Cluster expansion of a lattice gas on the trillium lattice: how to share the energy among clusters

The infinite trillium lattice has sites (2,1,−1), (0,0,0), (−1,2,1), (1,−1,2), repeated with periods (4,0,0), (0,4,0) and (0,0,4), with metric R² = x² + y² + z². Each site has an occupation n = 0 or 1, and H = Σ V nᵢnⱼ + Σ W nᵢnⱼnₖ − Σ μ nᵢ, counting each pair once, with couplings labelled by symmetry class. W₁ acts on every image of the equilateral triangle (−2,1,−1), (0,0,0), (−1,2,1) (1 per site). W₂ acts on every image of the triangle (2,1,−1), (0,0,0), (−1,2,1) (6 per site).

class | R² | example | pairs per site
1 | 6 | (2,1,−1) to (0,0,0) | 3
2 | 14 | (0,0,0) to (3,2,1) | 6

Bound the ground-state energy per site, E₀, for (V₁, V₂, W₁, W₂, μ) = (4, 2, −2, −1, 3), (4, 1, −1, −1, 11) and (4, −1, −2, 1, 15).

Lower bounds given as decimals are rounded down. Gaps come from the printed bounds.

With spatial averages θ = ⟨n⟩, P = ⟨nᵢnⱼ⟩ and T = ⟨nᵢnⱼnₖ⟩, the energy per site is E = 3V₁P₁ + 6V₂P₂ + W₁T₁ + 6W₂T₂ − μθ. If a cluster's energy ε averages to E over its symmetry images, then E₀ ≥ min ε. Equal shares divide each coefficient by the number of such terms in the cluster. Optimized shares, from a linear program, move weight between terms that are congruent under the lattice's symmetries. Consistent marginals also allow differences of congruent products that are not in H, which average to zero too. Every bound is checked exactly on all states. The clusters need not be nested, and a site's letter also stands for its value.

sites | cluster | terms in θ, P₁, P₂, T₁, T₂ | states up to symmetry
7 | a (1,−1,−2), b (−2,1,−1), c (2,1,−1), d (0,0,0), e (−1,−2,1), f (−1,2,1), g (1,−1,2) | 7, 9, 6, 3, 6 | 32
9 | a (2,1,−1), b (0,0,0), c (4,0,0), d (3,−2,1), e (−1,2,1), f (3,2,1), g (1,−1,2), k (1,3,2), l (2,1,3) | 9, 13, 14, 2, 14 | 272
11 | a (−1,2,−3), b (1,3,−2), c (−2,1,−1), d (2,1,−1), e (−4,0,0), f (0,0,0), g (0,4,0), k (−1,−2,1), l (−1,2,1), m (−3,−1,2), o (−2,1,3) | 11, 15, 18, 1, 18 | 384

The 7-site cluster can be checked by hand. The table below lists its states up to symmetry, with their sums of the terms in θ, P₁, P₂, T₁, T₂, and their energies.
For (4, 2, −2, −1, 3), equal shares for (θ, P₁, P₂, T₁, T₂) are (−3/7, 4/3, 2, −2/3, −1), which gives ε₁ ≥ −6/7. Adding (3/56)(a + b + c + e + f + g) − (9/28)d, which averages to 0, gives ε₁′ ≥ −3/4.
For (4, 1, −1, −1, 11), equal shares are (−11/7, 4/3, 1, −1/3, −1), which gives ε₂ ≥ −26/7. Adding (5/21)(a + b + c + e + f + g) − (10/7)d, which averages to 0, gives ε₂′ ≥ −3.
For (4, −1, −2, 1, 15), equal shares are (−15/7, 4/3, −1, −2/3, 1), which gives ε₃ ≥ −104/7. Adding (10/21)(a + b + c + e + f + g) − (20/7)d + (4/3)(ac + bf + eg) − (2/3)(ad + bd + cd + de + df + dg), which averages to 0, gives ε₃′ ≥ −8.

abcdefg | sums of its terms | 21ε₁ | 24ε₁′ | 21ε₂ | 3ε₂′ | 21ε₃ | 3ε₃′
0000000 | 0, 0, 0, 0, 0 | 0 | 0 | 0 | 0 | 0 | 0
0000001 | 1, 0, 0, 0, 0 | −9 | −9 | −33 | −4 | −45 | −5
0000011 | 2, 0, 1, 0, 0 | 24 | 30 | −45 | −5 | −111 | −13
0000101 | 2, 1, 0, 0, 0 | 10 | 14 | −38 | −4 | −62 | −2
0000110 | 2, 0, 0, 0, 0 | −18 | −18 | −66 | −8 | −90 | −10
0000111 | 3, 1, 1, 0, 0 | 43 | 53 | −50 | −5 | −128 | −10
0001000 | 1, 0, 0, 0, 0 | −9 | −18 | −33 | −9 | −45 | −15
0001001 | 2, 1, 0, 0, 0 | 10 | 5 | −38 | −9 | −62 | −18
0001011 | 3, 2, 1, 0, 1 | 50 | 52 | −43 | −9 | −79 | −21
0001101 | 3, 3, 0, 1, 0 | 43 | 44 | −22 | −6 | −65 | −15
0001110 | 3, 2, 0, 0, 0 | 29 | 28 | −43 | −9 | −79 | −21
0001111 | 4, 4, 1, 1, 1 | 83 | 91 | −27 | −6 | −82 | −18
0010011 | 3, 0, 3, 0, 0 | 99 | 117 | −36 | −3 | −198 | −24
0010100 | 2, 0, 0, 0, 0 | −18 | −18 | −66 | −8 | −90 | −10
0010101 | 3, 1, 1, 0, 0 | 43 | 53 | −50 | −5 | −128 | −10
0010110 | 3, 0, 1, 0, 0 | 15 | 21 | −78 | −9 | −156 | −18
0010111 | 4, 1, 3, 0, 0 | 118 | 140 | −41 | −3 | −215 | −21
0011011 | 4, 3, 3, 0, 3 | 111 | 123 | −48 | −9 | −96 | −24
0011100 | 3, 2, 0, 0, 0 | 29 | 28 | −43 | −9 | −79 | −21
0011101 | 4, 4, 1, 1, 1 | 83 | 91 | −27 | −6 | −82 | −18
0011110 | 4, 3, 1, 0, 1 | 69 | 75 | −48 | −9 | −96 | −24
0011111 | 5, 5, 3, 1, 3 | 144 | 162 | −32 | −6 | −99 | −21
0100111 | 4, 2, 2, 0, 0 | 104 | 124 | −34 | −2 | −166 | −10
0101111 | 5, 6, 2, 2, 2 | 137 | 154 | −11 | −3 | −85 | −15
0110101 | 4, 1, 2, 0, 0 | 76 | 92 | −62 | −6 | −194 | −18
0110110 | 4, 1, 2, 0, 0 | 76 | 92 | −62 | −6 | −194 | −18
0110111 | 5, 2, 4, 0, 0 | 179 | 211 | −25 | 0 | −253 | −21
0111101 | 5, 5, 2, 1, 2 | 123 | 138 | −32 | −6 | −99 | −21
0111110 | 5, 5, 2, 1, 2 | 123 | 138 | −32 | −6 | −99 | −21
0111111 | 6, 7, 4, 2, 4 | 198 | 225 | −16 | −3 | −102 | −18
1110111 | 6, 3, 6, 0, 0 | 282 | 330 | 12 | 6 | −312 | −24
1111111 | 7, 9, 6, 3, 6 | 273 | 312 | 0 | 0 | −105 | −15

For (4, 2, −2, −1, 3), take particles only where x ≡ 3 mod 4 (4-site cell, space group R32). Its moments (θ, P₁, P₂, T₁, T₂) are (1/4, 0, 0, 0, 0), so E₀ ≤ −3/4. The table gives a lowest state of each cluster under equal shares, and its lower bounds. Gaps, in brackets, are relative to the ordering energy (a uniformly random configuration’s energy minus this one’s), 7/2 + 3/4 = 17/4. Consistent marginals gain nothing over optimized shares on these clusters.

sites | lowest state | equal | optimized
7 | 0000110 | −6/7 (2.5%) | −3/4
9 | 000111000 | −1 (5.9%) | −3/4
11 | 00001110000 | −9/11 (1.6%) | −3/4

So E₀ = −3/4. On 7 sites equal shares pick 0000110, which, averaged over the cluster's symmetries, gives ⟨d⟩ = 0 but ⟨a⟩ = 1/3, although these are congruent.

For (4, 1, −1, −1, 11), take particles only where z ≡ 0 mod 3 (12-site cell, space group P4₁2₁2). Its moments are (1/3, 0, 1/9, 0, 0), so E₀ ≤ −3. Gaps, in brackets, are relative to the ordering energy, −15/8 + 3 = 9/8. Consistent marginals gain nothing over optimized shares on these clusters.

sites | lowest state | equal | optimized
7 | 0010110 | −26/7 (63%) | −3
9 | 000111000 | −11/3 (59%) | −3
11 | 10011011001 | −4 (89%) | −3

So E₀ = −3.

For (4, −1, −2, 1, 15), take vacancies only where z ≡ 0 mod 3 (12-site cell, space group P4₁2₁2). Its moments are (2/3, 1/3, 4/9, 0, 1/9), so E₀ ≤ −8. Gaps, in brackets, are relative to the ordering energy, −11/2 + 8 = 5/2. Consistent marginals gain nothing over optimized shares on these clusters.

sites | lowest state | equal | optimized
7 | 1110111 | −104/7 (274%) | −8
9 | 101010101 | −9.059 (42%) | −8
11 | 10011011101 | −1751/165 (104%) | −8

So E₀ = −8. On 7 sites equal shares pick 1110111, which gives ⟨ad⟩ = 0 but ⟨ac⟩ = 1.

The linear programs for the two largest clusters took 0.1 s on 9 sites and 0.1 s on 11 sites.